Ising chain, with J₁, J₃, K, L and h

An infinite chain has spins σ = ±1. The energy is the sum over i of w = J₁σᵢ₋₁σᵢ + J₃σᵢ₋₃σᵢ + Kσᵢ₋₃σᵢ₋₁σᵢ + Lσᵢ₋₄σᵢ₋₃σᵢ₋₁σᵢ − hσᵢ. Bound the least energy per site, E₀, over all sequences, for (J₁, J₃, K, L, h) = (−1, 5, 1, 1, 1), (2, −1, −2, 2, 2) and (3, 4, 3, 3, 7).

A sequence is a walk v → v′ on 16 states, the last four symbols, and w(x) is the cost of appending x. For any function u, u(v′) − u(v) telescopes, so E₀ ≥ min [w + u(v′) − u(v)] over all steps. Any cycle's mean cost is an upper bound, and the best u reaches the minimum mean cycle.

For (−1, 5, 1, 1, 1), no step is cheaper than appending + to +−++, so E₀ ≥ −1 − 5 − 1 − 1 − 1 = −9.

v | w(+) | w(−)
++++ | 5 | −5
+++− | 3 | −3
++−+ | 5 | −5
++−− | 3 | −3
+−++ | −9 | 9
+−+− | −3 | 3
+−−+ | −9 | 9
+−−− | −3 | 3
−+++ | 3 | −3
−++− | 5 | −5
−+−+ | 3 | −3
−+−− | 5 | −5
−−++ | −7 | 7
−−+− | −5 | 5
−−−+ | −7 | 7
−−−− | −5 | 5

Write the state as abde. A linear program finds the best polynomial u of each degree.
Karp's algorithm finds the cycle (+++−−−), which gives E₀ ≤ −13/3. Gaps are relative to the full range of the energy per site, from the minimum to the maximum mean cycle, 32/3.
Degree 1, 4 coefficients: u = −a gives E₀ ≥ −7, a gap of 25%.
Degree 2, 10 coefficients: u = (3b + 3d − ab − ad − 9ae)/3 gives E₀ ≥ −13/3. Then no excess Δ = w + u(v′) − u(v) + 13/3 is negative:

v | u | Δ(+) | Δ(−)
++++ | −5/3 | 28/3 | 16/3
+++− | 13/3 | 0 | 0
++−+ | −3 | 28/3 | 16/3
++−− | 3 | 0 | 0
+−++ | −3 | 4 | 16
+−+− | 3 | 4/3 | 4/3
+−−+ | −13/3 | 8/3 | 44/3
+−−− | 5/3 | 0 | 0
−+++ | 17/3 | 0 | 0
−++− | −1/3 | 20/3 | 8/3
−+−+ | 3 | 4/3 | 4/3
−+−− | −3 | 8 | 4
−−++ | 3 | 0 | 8
−−+− | −3 | 16/3 | 28/3
−−−+ | 1/3 | 0 | 8
−−−− | −17/3 | 16/3 | 28/3

Δ vanishes along +−−− → −−−+ → −−++ → −+++ → +++− → ++−− → +−−−, which repeats (+++−−−), so E₀ = (J₁ − 3J₃ + 3L)/3 = −13/3. No other cycle ties. A cheapest fault, …(+++−−−) +++−−+++−−− (+++−−−)…, pays 8/3 on +−−+ → −−++. Now vary h ≥ 0 alone. As E₀ is concave, certificates at the crossings and limits (not shown) prove the whole table.

a ground state | E₀ | range
(+++−−−) | −13/3 | 0 ≤ h ≤ 11/3
(+++−−) | (−18 − h)/5 | 11/3 ≤ h ≤ 7
(++++−−) | (−8 − h)/3 | 7 ≤ h ≤ 10
(++++−) | −3h/5 | 10 ≤ h ≤ 15
(+) | 6 − h | h ≥ 15

For (2, −1, −2, 2, 2), no step is cheaper than appending + to −−+−, so E₀ ≥ −2 + 1 − 2 − 2 − 2 = −7.

v | w(+) | w(−)
++++ | −1 | 1
+++− | −5 | 5
++−+ | −1 | 1
++−− | −5 | 5
+−++ | 1 | −1
+−+− | −3 | 3
+−−+ | 1 | −1
+−−− | −3 | 3
−+++ | −5 | 5
−++− | −1 | 1
−+−+ | −5 | 5
−+−− | −1 | 1
−−++ | 5 | −5
−−+− | −7 | 7
−−−+ | 5 | −5
−−−− | −7 | 7

Karp's algorithm finds the cycle (++−−+−), which gives E₀ ≤ −3. Gaps are relative to the full range, 10.
Degree 1, 4 coefficients: u = b + d + e gives E₀ ≥ −5, a gap of 20%.
Degree 2, 10 coefficients: u = (2a + 4b + 4d + 4e − ab + ae − bd − de)/2 gives E₀ ≥ −3. Then no excess Δ = w + u(v′) − u(v) + 3 is negative:

v | u | Δ(+) | Δ(−)
++++ | 6 | 2 | 0
+++− | 2 | 0 | 4
++−+ | 4 | 2 | 0
++−− | −2 | 0 | 4
+−++ | 4 | 4 | 0
+−+− | 0 | 2 | 4
+−−+ | 0 | 4 | 0
+−−− | −6 | 2 | 4
−+++ | 4 | 0 | 6
−++− | 2 | 4 | 0
−+−+ | 2 | 0 | 6
−+−− | −2 | 4 | 0
−−++ | 0 | 12 | 0
−−+− | −2 | 0 | 10
−−−+ | −4 | 12 | 0
−−−− | −8 | 0 | 10

Δ vanishes along −−+− → −+−+ → +−++ → −++− → ++−− → +−−+ → −−+−, which repeats (++−−+−), so E₀ = (J₃ + 2K − J₁ − L)/3 = −3. No other cycle ties. A cheapest fault, …(++−−+−) ++−−++−−+− (++−−+−)…, pays 4 on +−−+ → −−++. Now vary K alone.

a ground state | E₀ | range
(++−−−+−) | (7K − 1)/7 | K ≤ −32/7
(++−−+−) | (2K − 5)/3 | −32/7 ≤ K ≤ −16/17
(++++−+−) | (−17 − K)/7 | −16/17 ≤ K ≤ 16/11
(++−+−−) | (−5 − 2K)/3 | 16/11 ≤ K ≤ 2
(++++−+−−) | (−6 − 3K)/4 | 2 ≤ K ≤ 22/7
(+++−+−−) | (−5 − 7K)/7 | K ≥ 22/7

For (3, 4, 3, 3, 7), no step is cheaper than appending + to +−++, so E₀ ≥ 3 − 4 − 3 − 3 − 7 = −14.

v | w(+) | w(−)
++++ | 6 | −6
+++− | −12 | 12
++−+ | 6 | −6
++−− | −12 | 12
+−++ | −14 | 14
+−+− | −8 | 8
+−−+ | −14 | 14
+−−− | −8 | 8
−+++ | 0 | 0
−++− | −6 | 6
−+−+ | 0 | 0
−+−− | −6 | 6
−−++ | −8 | 8
−−+− | −14 | 14
−−−+ | −8 | 8
−−−− | −14 | 14

Karp's algorithm finds the cycle (+++−+−), which gives E₀ ≤ −20/3. Gaps are relative to the full range, 62/3.
Degree 1, 4 coefficients: u = 2e − 3a gives E₀ ≥ −10, a gap of 16%.
Degree 2, 10 coefficients: u = (a + 7b + 40d + 67e − 14ad − 38ae − 19bd + 19be − 38de)/17 gives E₀ ≥ −122/17, a gap of 2.5%.
Degree 3, 14 coefficients: u = (13b + 21d + 21e − 9ab − 8ad − 10ae − 9bd − 18de + 9abe)/6 gives E₀ ≥ −20/3. Then no excess Δ = w + u(v′) − u(v) + 20/3 is negative:

v | u | Δ(+) | Δ(−)
++++ | 5/3 | 38/3 | 0
+++− | 1 | 0 | 34/3
++−+ | 19/3 | 20/3 | 0
++−− | −19/3 | 0 | 52/3
+−++ | 1/3 | 0 | 80/3
+−+− | 17/3 | 0 | 8/3
+−−+ | −1 | 0 | 62/3
+−−− | −23/3 | 6 | 8/3
−+++ | 23/3 | 2/3 | 0
−++− | 19/3 | 2/3 | 0
−+−+ | 7 | 0 | 16/3
−+−− | −19/3 | 6 | 34/3
−−++ | 19/3 | 0 | 44/3
−−+− | −1 | 2/3 | 46/3
−−−+ | −1/3 | 16/3 | 14
−−−− | −59/3 | 12 | 62/3

Δ vanishes along +−+− → −+−+ → +−++ → −+++ → +++− → ++−+ → +−+−, which repeats (+++−+−), so E₀ = (−J₁ − J₃ − K − L − h)/3 = −20/3. No other cycle ties. A cheapest fault, …(+++−+−) ++++−+− (+++−+−)…, pays 2/3 on −+++ → ++++. Now vary K alone.

a ground state | E₀ | range
(++−−−+−) | (7K − 3)/7 | K ≤ −37/7
(++++−−−+−) | (5K − 25)/9 | −37/7 ≤ K ≤ −53/11
(++++−+−) | (−43 − K)/7 | −53/11 ≤ K ≤ 5/2
(+++−+−) | (−17 − K)/3 | 5/2 ≤ K ≤ 34/7
(+++−+−−) | (−17 − 7K)/7 | K ≥ 34/7